The ³D terms of f¹⁰ with contact repulsion: a test of Hund's first rule by pair counting

Ten spin-½ fermions occupy the 14 states of one l = 3 shell, without spin–orbit coupling. With n_λ the number of pairs of orbital angular momentum λ,
H = 100 n₀ + 27 n₂ + 18 n₄ + 23 n₆,
scaled and rounded from a contact repulsion. Bound E, the lowest of the two ³D terms, and compare it with the term that Hund's rules pick.

Bounds are rounded outwards (lower ones down, upper ones up), and the distance to Hund's term up. Gaps and percentages come from the printed numbers.

Hund's term ⁵I occurs once and contains the determinant with m = 3, …, −3 up and m = 3, 2, 1 down. That has n₀ = 3/7, n₁ = 30/7, n₂ = 15/7, n₃ = 32/3, n₄ = 27/7, n₅ = 379/21 and n₆ = 39/7, so E(⁵I) ≈ 298.29.

Minimizing ⟨H⟩ over mean n_λ ≥ 0, under conditions that every state obeys, bounds E from below. Of the 45 pairs, spin 1 makes Y = n₁ + n₃ + n₅ = S(S + 1)/2 + 3·10·8/8 = 31 triplets. L = 2 fixes X = 2 n₁ + 6 n₂ + 12 n₃ + 20 n₄ + 30 n₅ + 42 n₆ at 6 + 10·8·12 = 966. So E ≥ 252.0, at n₃ = 122/9, n₄ = 14 and n₅ = 157/9. The squares of the charge and spin multipoles of rank k ≤ 6 can't be negative: G_k = 10 + 2 Σ R_k n_λ ≥ 0 and G′_k = 30 + 2 (Σ_(λ odd) − 3 Σ_(λ even)) R_k n_λ ≥ 0, with the 6j symbol R_k = 7(−1)^λ{3 3 λ; 3 3 k}. The four holes form pairs too. In a channel of w = 2λ + 1 (singlet) or 3(2λ + 1) (triplet) states, reordering the operators counts h_λ = n_λ + w(1 − 2·10/14) ≥ 0 of them, so n₀ ≥ 3/7, n₁ ≥ 27/7, n₂ ≥ 15/7, n₃ ≥ 9, n₄ ≥ 27/7, n₅ ≥ 99/7 and n₆ ≥ 39/7. With v particles unpaired (the seniority), the quasi-spin Casimir gives n₀ = (10 − v)(6 − v)/28. Only v = 4 occurs here, so n₀ = 3/7.

Each step imposes the violated condition that raises the bound most. Only the closest runners-up are named, and bounds come from the unrounded minima.
1. Imposing n₀ ≥ 3/7 gives E ≥ 287.1, at n₀ = 3/7, n₃ = 824/63, n₄ = 95/7 and n₅ ≈ 17.92. In its place, G′₄ (which was −25) would give 281.5, n₆ ≥ 39/7 would give 279.8 and n₂ ≥ 15/7 would give 271.2.
2. G′₄ = 30 − (198 n₀ − 11 n₁ − 99 n₂ + 11 n₃ + 97 n₄ + 17 n₅ + 9 n₆)/33 is −26.1 there. Imposing G′₄ ≥ 0 gives E ≥ 319.0, at n₀ = 3/7, n₁ = 94/7, n₄ = 79/11, n₅ = 123/7 and n₆ = 492/77. In its place, n₆ ≥ 39/7 would give 315.0, n₂ ≥ 15/7 would give 306.4 and G₂ (which was −22) would give 299.3.
3. Imposing n₃ ≥ 9 gives E ≥ 324.0, at n₀ = 3/7, n₁ = 589/70, n₃ = 9, n₄ = 31/5, n₅ = 951/70 and n₆ = 258/35. In its place, G₃ (which was −17) would give 323.8.
4. Imposing n₂ ≥ 15/7 gives E ≥ 325.5, at n₀ = 3/7, n₁ = 319/70, n₂ = 15/7, n₃ = 9, n₄ ≈ 7.60, n₅ ≈ 17.44 and n₆ ≈ 3.83. In its place, G₆ (which was −4.4) would give 324.8.
5. Imposing n₆ ≥ 39/7 gives E ≥ 334.2, at n₀ = 3/7, n₂ = 15/7, n₃ = 164/9, n₄ = 41/7, n₅ = 115/9 and n₆ = 39/7. In its place, G₂ (which was −2.9) would give 329.5.
6. Imposing n₁ ≥ 27/7 gains nothing, but moves the minimum to n₀ = 3/7, n₁ = 27/7, n₂ = 15/7, n₃ = 110/9, n₄ = 41/7, n₅ = 940/63 and n₆ = 39/7.
Now all 19 hold. The linear program's multipliers give a certificate, in which no term after the first is negative in this sector. Using Σ n_λ = 45,
H = 2340/7 + 82 h₀ + 9 h₂ + 5 h₆ − 18 (Y − 31) ≥ 2340/7.

The best ³D vector in 23 determinants, with n_λ ≈ 0.43, 4.32, 2.64, 11.20, 5.30, 15.49, 5.63, gives E ≤ 339.1. Its excess of 4.9 over 334.2 comes from the certificate's terms (multiplier times value in the unrounded state), led by 9·0.493 for h₂ (91%) and 5·0.0600 for h₆ (6%). The other 3% is rounding. The linear program (3 ms) leaves a gap of 12% of 40.9, that vector's distance to ⁵I. For O cubic in the fermion operators, O†O + OO† ≥ 0 has no three-body part. These T1 and T2 conditions (60 ms) don't change the figure.
So 35.9 ≤ E − E(⁵I) ≤ 40.9. The ³D terms obey Hund's first rule, as is proved from step 2 on.

Lower and upper bounds on the lowest term of each of these types, measured from ⁵I:
term | how many | linear program | + T1, T2 | at most
³P | 3 | 35.9 | 35.9 | 36.7
³D | 2 | 35.9 | 35.9 | 40.9
³F | 4 | 35.9 | 35.9 | 38.8
³G | 3 | 35.9 | 35.9 | 37.9
³H | 4 | 35.9 | 36.6 | 39.7
³I | 2 | 35.9 | 37.8 | 40.9
³K | 2 | 36.8 | 39.2 | 41.2
³L | 1 | 38.7 | 40.8 | 42.7
³M | 1 | 41.8 | 43.9 | 44.8